Particular solutions in a notched hexagon

The vertices are A(0, 0), B(1, 0), C(8, 1), D(5, 3), E(0, 2) and F(1, 1), anticlockwise. Enclose the lowest eigenvalues of the continuum −∇² with hard walls.

Bounds are rounded outwards (lower ones down, upper ones up), and the relative error ε is rounded up.

In polar coordinates about a corner, with θ = 0 on the next side and continuous across the polygon, write [ν] = J_ν(1.48r) sin νθ. If ν is a multiple of 180°/angle, this vanishes on both adjacent sides. The sum u of the terms below solves −∇²u = 1.48²u exactly, and is fitted to be small on the walls. Every fit starts from an accurate finite-element estimate of the level.

corner | angle | terms | r, θ at (3.5, 1.5) | value there
A | 45° | 0.35[4] | 3.808, 23.2° | 0.137
B | 171.87° | 0.09[1.047] − 0.38[3.142] − 0.55[4.189] | 2.915, 22.8° | −0.322
C | 41.82° | 0.29[4.304] | 4.528, 27.3° | 0.076
D | 135° | 1.44[4/3] + 0.71[8/3] + 0.8[4] | 2.121, 33.7° | 0.788
E | 56.31° | −0.77[3.197] | 3.536, 36.9° | −0.244
F | 270° | 0.48[2/3] − 0.11[4/3] − 0.77[2] + 0.16[8/3] + 0.53[10/3] − 0.85[4] | 2.550, 146.3° | 0.563

side | u at its midpoint, corner by corner | proved bound on its size along the side
AB | −0.0007 − 0.1552 + 0.2110 − 0.0593 = −0.0042 | 0.0047
BC | 0.0346 + 0.0846 + 0.0851 − 0.1966 = 0.0077 | 0.013
CD | −0.0683 + 0.1469 + 0.0445 − 0.1267 = −0.0036 | 0.011
DE | 0.0219 − 0.0341 + 0.0163 = 0.0041 | 0.0079
EF | −0.0198 + 0.0681 − 0.0170 − 0.0333 = −0.0020 | 0.0077
FA | 0.0244 − 0.0069 − 0.1404 + 0.1171 = −0.0058 | 0.0072

On the disc of radius 1.1 about (3.5, 1.5), the angular mean of u is 0.998 J₀(1.48r), whose square integrates to 0.998²π×1.1²(J₀² + J₁²), with J₀ = 0.439 and J₁ = 0.573 at the rim. So ‖u‖ ≥ 1.40. Then ε = (wall maximum)√area/‖u‖ ≤ 0.013√14/1.40 ≤ 0.035, and Moler–Payne puts a level between 1.48²/(1 ± ε), in [2.11, 2.27]. It is λ₁, since finite elements prove λ₂ ≥ 3.19. Longer sums, with the wavenumber refitted, give:

terms | relative error ε | lower | upper | time
24 | 0.0038 | 2.190 | 2.208 | 0.4 s
32 | 0.00075 | 2.1974 | 2.2008 | 0.5 s
40 | 0.00021 | 2.19861 | 2.19955 | 0.6 s
48 | 4.6×10⁻⁵ | 2.19897 | 2.19919 | 0.8 s

With one corner left out and all 40 terms placed at the others, ε is 0.19 without F (ν = 2/3), 0.035 without D (ν = 4/3), 0.0020 without B (ν = 1.047), 0.00021 without A (ν = 4), 0.00018 without C (ν = 4.304) and 0.00018 without E (ν = 3.197).

Higher levels are enclosed in the same way, and numbered by finite-element bounds on their neighbours.

level | the one before ≤ | the next ≥ | ε, 48 terms | enclosure
2 | 2.20 | 4.73 | 0.00016 | 3.2240 to 3.2252
3 | 3.23 | 6.58 | 0.00024 | 4.8033 to 4.8057
4 | 4.81 | 7.66 | 0.00070 | 6.7176 to 6.7271